Closed-walk bounds for the Γ-matrix Kitaev model on a five-coordinated hexagonal net, K = (1, 1, 1)

Spins 3/2, each with five anticommuting Hermitian matrices Γ that square to 1, sit on an infinite five-coordinated hexagonal net. Its 3D cell has six sites (A1 to A6), and A2(−1,0,0) is A2 shifted by (−1,0,0) cells. Each cell's 15 bonds form three symmetry classes:
class 1, K₁ = 1: A1–A2(−1,0,0), A1–A3(0,1,−1), A2–A3(1,1,0), A4–A5(1,0,0), A4–A6(0,−1,−1), A5–A6(−1,−1,0) (making chains)
class 2, K₂ = 1: A1–A2, A1–A3(0,0,−1), A2–A3, A4–A5, A4–A6(0,0,−1), A5–A6 (making chains)
class 3, K₃ = 1: A1–A4, A2–A5, A3–A6 (making dimers)
A site uses a different Γ for each of its bonds in H = Σ K ΓᵢΓⱼ. Bound the ground-state energy per site, e, without assuming a flux sector.

Bounds are rounded outwards (lower ones down, upper ones up), and any percentage after “over” down. Gaps come from the printed bounds.

Kitaev's mapping turns H into free Majorana fermions with conserved bond signs uᵢⱼ = −uⱼᵢ = ±1. For the best signs, e = −⟨|ε|⟩/2, averaged over the eigenvalues ε of Mᵢⱼ = iKuᵢⱼ. Row sums show |ε| ≤ 5. The moments μₙ = ⟨εⁿ⟩ count closed walks, and odd loops cancel against their reverses. Let w₁, w₂, w₃, w₄, w₅ be the mean product of iu around these loops, from −1 (π flux) to 1:
w₁: A1–A2–A5–A4, three squares a cell
w₂: A1–A2–A3–A1(0,0,1)–A3(0,1,0)–A2(−1,0,0), six hexagons a cell
w₃: A1–A2–A1(1,0,0)–A2(1,0,0)–A5(1,0,0)–A4, six hexagons a cell
w₄: A1–A2–A1(1,0,0)–A4(1,0,0)–A5(1,0,0)–A4, six hexagons a cell
w₅: A1–A2–A3–A6–A5–A4, three hexagons a cell
With ΣK² = 5 at A1,
  μ₂ = 5
  μ₄ = 45 + 4w₁
  μ₆ = 485 + 96w₁ + 12w₂ + 12w₃ + 12w₄ + 6w₅
  μ₈ = 5729 + 1792w₁ + 384w₂ + 384w₃ + 384w₄ + 200w₅ + 544v
where −1 ≤ v ≤ 1 averages the 204 further loops a cell that 8 steps can trace.

Cauchy–Schwarz gives e ≥ −√μ₂/2 ≥ −1.1181. An even polynomial that touches t = |ε| from above at 3/2 and 7/2 uses more:
  53361 + 36892t² − 2192t⁴ + 64t⁶ − 84000t = (2t − 3)²(2t − 7)²(121 + 40t + 4t²) ≥ 0.
Averaging gives 84000⟨|ε|⟩ ≤ 170221 − 2624w₁ + 768w₂ + 768w₃ + 768w₄ + 384w₅, which is at most 175533, at w₁ = −1, w₂ = 1, w₃ = 1, w₄ = 1 and w₅ = 1. So e ≥ −58511/56000 > −1.0449.

For a trial sector, take u = 1 along each bond as listed, but −1 on A5–A6(−1,−1,0), A1–A2, A2–A3, A4–A6(0,0,−1), A5(0,1,0)–A6(−1,0,0), A4(0,1,0)–A5(0,1,0) and A3(0,1,0)–A6(0,1,0), repeated by (1,2,0), (1,0,0) and (0,0,1). Then w₁ = −1, w₂ = 1, w₃ = 1/3, w₄ = −1/3 and w₅ = 1, and this sector has μ₄ = 41 and μ₆ = 407. Hölder's inequality gives e ≤ −√(μ₂³/μ₄)/2 ≤ −0.8730, and polynomials under |ε| of degree 8 and 32 give −0.9670 and −1.0033. An uncertified band sum is −1.0065.

Any even polynomial above |ε| on [0, 5] bounds e from below once every loop is given its worst flux. A linear program picks one of each degree, and Sturm's theorem checks it. The last two columns describe the uncertified optimum, and like the gap they use the loop relations.
degree | loop types | e ≥ | with loop relations | relative gap to −1.0033 | touches at t | w₁, w₂, w₃, w₄
2 | 0 | −1.1181 | −1.1181 | 11% | 2.2 | –
4 | 1 | −1.0815 | −1.0815 | 7.8% | 2.0, 5.0 | −1
6 | 5 | −1.0441 | −1.0337 | 3.0% | 1.4, 3.2 | −1, 1, 1, −1
8 | 28 | −1.0441 | −1.0299 | 2.7% | 1.4, 3.2, 5.0 | −1, 1, 1, −1
10 | 182 | −1.0441 | −1.0207 | 1.7% | 1.2, 2.7, 3.6 | −0.81, 0.81, 0.44, −0.26
Loops of types 1 and 3 merge into one of type 4, whose sign is their product. That relation requires −w₁ + w₃ + w₄ ≤ 1. Without the relations, the optimum at degree 6 has w₁ = −1, w₃ = 1 and w₄ = 1, which makes the left side 3.

The best lower bound is the table's entry for degree 10 with loop relations, from a separate polynomial that isn't printed. So −1.0207 ≤ e ≤ −1.0033. At degree 10 with the loop relations, w₁ ≥ 0.55 would force e ≥ −1.0031, so over 22% of those squares have π flux. The 0.0174 between the bounds is too wide for this energy argument to fix the sign of w₁, w₂ or w₃. Only w₁, w₂ and w₃ were tested in this way.